Proving the ground-state spin of a seven-site cluster with 14 bonds as a site energy varies

The seven sites have one orbital each, and the 14 bonds are 1–2–…–7, 1–7, 2–4, 2–5, 2–6, 3–7, 4–6, 4–7 and 5–7. The Hamiltonian is H = −t Σ hᵢⱼ + U Σ nᵢ↑nᵢ↓, where hᵢⱼ = Σσ (c†ᵢσ cⱼσ + h.c.) hops along a bond. Here t = −1 and U = 12, so energies are in units of |t|.

Let H(λ) be this Hamiltonian with the energy of site 3 lowered by λ. E(S) is the finite model's lowest energy with four electrons and total spin S. Which spin is lowest at each point of 1.5 ≤ λ ≤ 4?

Lower bounds are rounded down, intervals where the spin is proved are rounded inwards, and those that contain a crossing outwards. Percentages come from the printed intervals.

Values on a grid prove nothing in between, but each E is a minimum of functions linear in λ, and so is concave. It therefore lies above the chord through any two lower bounds, between their points, and below the straight line ⟨H(λ)⟩ of any one trial state, whose slope is that state's occupation of the shifted sites, with a minus sign. The lower bounds below come from verified Cholesky factorizations (the numbers of multiplets are 196 for S = 0 and 210 for S = 1; 0.3 s in all), and the lines from the lowest state at each point, rounded upwards.

λ | E(0) ≥ | line above E(0) | E(1) ≥ | line above E(1) | other spins ≥
1.5 | −7.1212 | −5.9743 − 0.7644λ | −7.1674 | −6.1353 − 0.688λ | −6.0930
2.2 | −7.6798 | −5.8581 − 0.8279λ | −7.6822 | −5.9705 − 0.7779λ | −6.7566
2.3 | −7.7629 | −5.8414 − 0.8354λ | −7.7605 | −5.9466 − 0.7885λ | −6.8521
3 | −8.3637 | −5.7273 − 0.8787λ | −8.3351 | −5.7862 − 0.8495λ | −7.5243
4 | −9.2652 | −5.5805 − 0.9211λ | −9.2156 | −5.5883 − 0.9067λ | −8.4932

The lines above E(0) from λ = 3 and 4 meet at λ ≈ 3.46226, at a height of −8.7696. The nearest rival chord, under E(1), is at −8.7421 there and clears both ends too, so S = 0 on that whole interval. Between λ = 2.2 and 2.3, the chord under E(0) minus the line −5.9705 − 0.7779λ above E(1) goes from 0.00208 to −0.00323, which gives S = 1 from 2.2 up to 2.239. Between λ = 2.3 and 2.2, the chord under E(1) minus the line −5.8414 − 0.8354λ above E(0) goes from 0.00232 to −0.00292, which gives S = 0 from 2.3 down to 2.256. The points were chosen one at a time, each near the middle of a long stretch that was still open. Using every interval's chords and the lines from its two ends, they decide this much:

point added | proved | share of the range left open
1.5 and 4 | S = 1 on (1.5, 1.77); S = 0 on (3.52, 4) | 70%
3 | S = 1 on (1.5, 1.82); S = 0 on (2.72, 4) | 36%
2.2 | S = 1 on (1.5, 2.22); S = 0 on (2.44, 4) | 8.8%
2.3 | S = 1 on (1.5, 2.239); S = 0 on (2.256, 4) | 0.68%

The triplet and the singlet cross somewhere in 2.239 ≤ λ ≤ 2.256. At λ = 2.2 their lines' slopes are −0.7779 and −0.8279, so raising λ favours the singlet.